A sum of squares for the Ising model in a tilted field on the complete graph of five sites

Each site has a spin ½ with Pauli matrices X, Y, Z, and a string is a product of these. Enclose the lowest eigenvalue E₀ of
  (a) H = −2Z₁Z₂ − 2Z₁Z₃ − 2Z₁Z₄ − 2Z₁Z₅ − 2Z₂Z₃ − 2Z₂Z₄ − 2Z₂Z₅ − 2Z₃Z₄ − 2Z₃Z₅ − 2Z₄Z₅ − X₁ − X₂ − X₃ − X₄ − X₅ − Z₁ − Z₂ − Z₃ − Z₄ − Z₅
  (b) H = Z₁Z₂ + Z₁Z₃ + Z₁Z₄ + Z₁Z₅ + Z₂Z₃ + Z₂Z₄ + Z₂Z₅ + Z₃Z₄ + Z₃Z₅ + Z₄Z₅ − 2X₁ − 2X₂ − 2X₃ − 2X₄ − 2X₅ − Z₁ − Z₂ − Z₃ − Z₄ − Z₅
  (c) H = 2Z₁Z₂ + 2Z₁Z₃ + 2Z₁Z₄ + 2Z₁Z₅ + Z₂Z₃ + 2Z₂Z₄ + Z₂Z₅ + Z₃Z₄ + 2Z₃Z₅ + Z₄Z₅ − 2X₁ − 5X₂ − 5X₃ − 5X₄ − 5X₅ − 2Z₁ − Z₂ − Z₃ − Z₄ − Z₅

Bounds are rounded outwards (lower ones down, upper ones up). Unless stated otherwise, percentages come from the rounded numbers as printed.

(a) Giving each term its own lowest eigenvalue, E₀ ≥ −30. The aim is to write the energy as a constant plus squares A†A, whose means cannot be negative. H is unchanged by the site permutations (1 2 3 4 5) and (1 2). Average the ground state over the group that these generate, and write ≃ between operators that then have equal means. Then H ≃ −20Z₁Z₂ − 5X₁ − 5Z₁. In A†A, two strings with real coefficients leave a cross term only if they commute, and a relative factor i reverses that. Take
  A₁ = 6Z₁Z₃ − 4Z₃Z₄ − 2Z₃ − iY₁Z₃
    A₁†A₁ = 57 − 48Z₁Z₄ − 24Z₁ − 12X₁ + 16Z₄ ≃ 57 − 48Z₁Z₂ − 8Z₁ − 12X₁
Let W = 5A₁†A₁, and compare it with the energy term by term:
operator | coefficient in W | in 12H
Z₁Z₂ | 5·(−48) = −240 | −240
X₁ | 5·(−12) = −60 | −60
Z₁ | 5·(−8) = −40 | −60
1 | 5·57 = 285 | 0
So 12H ≃ W − 285 − 20Z₁. As ⟨W⟩ ≥ 0 and no string's mean exceeds 1 in size, E₀ ≥ (−285 − 20)/12 = −305/12 ≥ −25.4167.

For an upper bound, take the state with Z₁ = Z₂ = Z₃ = Z₄ = Z₅ = 1. Only products of the fixed strings have nonzero means, so ⟨Z₁Z₂⟩ = ⟨Z₁Z₃⟩ = ⟨Z₁Z₄⟩ = ⟨Z₁Z₅⟩ = ⟨Z₂Z₃⟩ = ⟨Z₂Z₄⟩ = ⟨Z₂Z₅⟩ = ⟨Z₃Z₄⟩ = ⟨Z₃Z₅⟩ = ⟨Z₄Z₅⟩ = 1, ⟨X₁⟩ = ⟨X₂⟩ = ⟨X₃⟩ = ⟨X₄⟩ = ⟨X₅⟩ = 0. This gives ⟨H⟩ = −2 − 2 − 2 − 2 − 2 − 2 − 2 − 2 − 2 − 2 − 1 − 1 − 1 − 1 − 1 = −25.

Hence −25.4167 ≤ E₀ ≤ −25, a gap of 1.7% of the trial energy's depth below the spectrum's mean (at 0). Numerically (uncertified) E₀ ≈ −25.2779, so the upper bound has 67% of the slack.

(b) Term by term, E₀ ≥ −25. Average as before. Then H ≃ 10Z₁Z₂ − 10X₁ − 5Z₁. Take
  A₁ = 12 + 2Z₁Z₅ + 2Z₂Z₅ + 2Z₃Z₅ + 2Z₄Z₅ − 10X₅ − 3Z₅
    A₁² = 269 + 48Z₁Z₅ + 48Z₂Z₅ + 48Z₃Z₅ + 48Z₄Z₅ − 240X₅ − 72Z₅ + 8Z₁Z₂ + 8Z₁Z₃ + 8Z₁Z₄ − 12Z₁ + 8Z₂Z₃ + 8Z₂Z₄ − 12Z₂ + 8Z₃Z₄ − 12Z₃ − 12Z₄ ≃ 269 + 240Z₁Z₂ − 240X₁ − 120Z₁
Let W = A₁²:
operator | in W | in 24H
Z₁Z₂ | 240 | 240
X₁ | −240 | −240
Z₁ | −120 | −120
1 | 269 | 0
So 24H ≃ W − 269. As ⟨W⟩ ≥ 0, E₀ ≥ −269/24 ≥ −11.2084.

For an upper bound, take these blocks side by side (unnormalized, with Z = 1 on ↑):
  4|↑↑↑⟩ + 5|↑↑↓⟩ + 5|↑↓↑⟩ + 4|↑↓↓⟩ + 5|↓↑↑⟩ + 4|↓↑↓⟩ + 4|↓↓↑⟩ + 2|↓↓↓⟩ on sites 1, 2 and 5, with ⟨X₁⟩ = ⟨X₂⟩ = ⟨X₅⟩ = 136/143, ⟨Z₁⟩ = ⟨Z₂⟩ = ⟨Z₅⟩ = 21/143, ⟨Z₁Z₂⟩ = ⟨Z₁Z₅⟩ = ⟨Z₂Z₅⟩ = −21/143
  3|↑↑⟩ + 3|↑↓⟩ + 3|↓↑⟩ + 2|↓↓⟩ on sites 3 and 4, with ⟨X₃⟩ = ⟨X₄⟩ = 30/31, ⟨Z₃⟩ = ⟨Z₄⟩ = 5/31, ⟨Z₃Z₄⟩ = −5/31
A term's mean is the product of its parts' means in the blocks. This gives ⟨H⟩ = −21/143 + (21/143)·(5/31) + (21/143)·(5/31) − 21/143 + (21/143)·(5/31) + (21/143)·(5/31) − 21/143 − 5/31 + (5/31)·(21/143) + (5/31)·(21/143) − 2·(136/143) − 2·(136/143) − 2·(30/31) − 2·(30/31) − 2·(136/143) − 21/143 − 21/143 − 5/31 − 5/31 − 21/143 ≤ −10.8001.

Hence −11.2084 ≤ E₀ ≤ −10.8001, a gap of 3.8% of the trial energy's depth below the spectrum's mean (at 0). Numerically E₀ ≈ −11.1025, so the upper bound has 74% of the slack.

(c) Term by term, E₀ ≥ −44. H is unchanged by the site permutations (2 3 4 5) and (2 4). Average the ground state over the group that these generate, and write ≃ between operators that then have equal means. Then H ≃ 8Z₁Z₂ + 4Z₂Z₃ + 4Z₂Z₄ − 2X₁ − 20X₂ − 2Z₁ − 4Z₂. Take
  A₁ = 6 − 6X₄ − iY₄ + 2iZ₁Y₄ + 2iZ₂Y₄ + iZ₃Y₄ + iY₄Z₅
    A₁†A₁ = 83 − 72X₄ − 12Z₄ + 24Z₁Z₄ + 24Z₂Z₄ + 12Z₃Z₄ + 12Z₄Z₅ − 4Z₁ − 4Z₂ − 2Z₃ − 2Z₅ + 8Z₁Z₂ + 4Z₁Z₃ + 4Z₁Z₅ + 4Z₂Z₃ + 4Z₂Z₅ + 2Z₃Z₅ ≃ 83 − 72X₂ − 20Z₂ + 40Z₁Z₂ + 26Z₂Z₄ + 32Z₂Z₃ − 4Z₁
  A₂ = 6 + 3Z₁Z₂ + 3Z₁Z₄ − 4X₁ − 3Z₁
    A₂² = 79 + 36Z₁Z₂ + 36Z₁Z₄ − 48X₁ − 36Z₁ + 18Z₂Z₄ − 18Z₂ − 18Z₄ ≃ 79 + 72Z₁Z₂ − 48X₁ − 36Z₁ + 18Z₂Z₄ − 36Z₂
Let W = 3A₁†A₁ + A₂²:
operator | in W | in 24H
Z₁Z₂ | 3·40 + 72 = 192 | 192
Z₂Z₃ | 3·32 = 96 | 96
Z₂Z₄ | 3·26 + 18 = 96 | 96
X₁ | −48 | −48
X₂ | 3·(−72) = −216 | −480
Z₁ | 3·(−4) − 36 = −48 | −48
Z₂ | 3·(−20) − 36 = −96 | −96
1 | 3·83 + 79 = 328 | 0
So 24H ≃ W − 328 − 264X₂. Thus E₀ ≥ (−328 − 264)/24 = −74/3 ≥ −24.6667.

For an upper bound, take these blocks side by side:
  3|↑↑↑⟩ + 4|↑↑↓⟩ + 4|↑↓↑⟩ + 4|↑↓↓⟩ + 2|↓↑↑⟩ + 2|↓↑↓⟩ + 2|↓↓↑⟩ + |↓↓↓⟩ on sites 1, 3 and 5, with ⟨X₁⟩ = 26/35, ⟨Z₁⟩ = 22/35, ⟨X₃⟩ = ⟨X₅⟩ = 34/35, ⟨Z₃⟩ = ⟨Z₅⟩ = −2/35, ⟨Z₁Z₃⟩ = ⟨Z₁Z₅⟩ = ⟨Z₃Z₅⟩ = −1/7
  4|↑↑⟩ + 5|↑↓⟩ + 5|↓↑⟩ + 4|↓↓⟩ on sites 2 and 4, with ⟨X₂⟩ = ⟨X₄⟩ = 40/41, ⟨Z₂⟩ = ⟨Z₄⟩ = 0, ⟨Z₂Z₄⟩ = −9/41
This gives ⟨H⟩ = 2·(−1/7) + 2·(−1/7) + 2·(−9/41) + 2·(−1/7) − 2·(26/35) − 5·(40/41) − 5·(34/35) − 5·(40/41) − 5·(34/35) − 2·(22/35) + 2/35 + 2/35 = −4796/205 ≤ −23.3951.

Hence −24.6667 ≤ E₀ ≤ −23.3951, a gap of 5.4% of the trial energy's depth below the spectrum's mean (at 0). Numerically E₀ ≈ −23.7084, so the lower bound has 75% of the slack. Of the unrounded lower bound's slack in the ground state, in shares rounded to add up, the squares in turn hold 19%, 49%, and the leftover terms 32%.